A Landau-level droplet of ten bosons at L = 4 with contact repulsion: bounds from pair numbers

Ten bosons in the plane are restricted to one Landau level, with orbitals of angular momentum 0, 1, 2, … and total angular momentum L = 4, which leaves 5 states. A pair of relative angular momentum m (even) has the energy V_m = 1 at m = 0 and 0 beyond. Bound the least interaction energy E.

After allowing for any numerical error, bounds are rounded outwards (lower ones down, upper ones up).

The energy is Σ V_m n_m, where n_m ≥ 0 is the mean number of pairs with that m, so conditions on the n_m bound it from below. The m of the 45 pairs sum to 10/2 times the part of L that isn't in the centre of mass, so Σ m n_m ≤ 10·4/2 = 20, a mean m ≤ 4/9. The optimum, on the convex hull of V_m, is n₀ = 35 and n₂ = 10, with V₀ = 1 and V₂ = 0, so E ≥ 35·1 + 10·0 → 35.00.

The guiding-centre structure factor at wave number √x is a mean square. Averaged over directions, that says S(x) = 5 exp(x/2) + Σ n_m L_m(x) ≥ 0, with Laguerre's L_m. That optimum satisfies this at all 19 points tried, so nothing is gained.

From above, the best single configuration, in the orbitals 0⁸ 2² (exponents are occupations), has n₀, n₂, n₄ ≈ 36.38, 8.25, 0.38 and, from all its unrounded n_m, E ≤ 36.38. Diagonalization gives 35.00, 10.00, 0 and E ≤ 35.01. So the pair bound is already sharp, to within 10⁻⁶ before rounding.

For L = 1 to 6, the best of these methods, rerun at each L, put E in [45.00, 45.01], [40.00, 40.01], [37.50, 37.51], [35.00, 35.01], [32.50, 32.51], [30.00, 30.01]. So it falls strictly on reaching L = 2, 3, 4, 5 and 6, where the lowest state can't be a centre-of-mass excitation.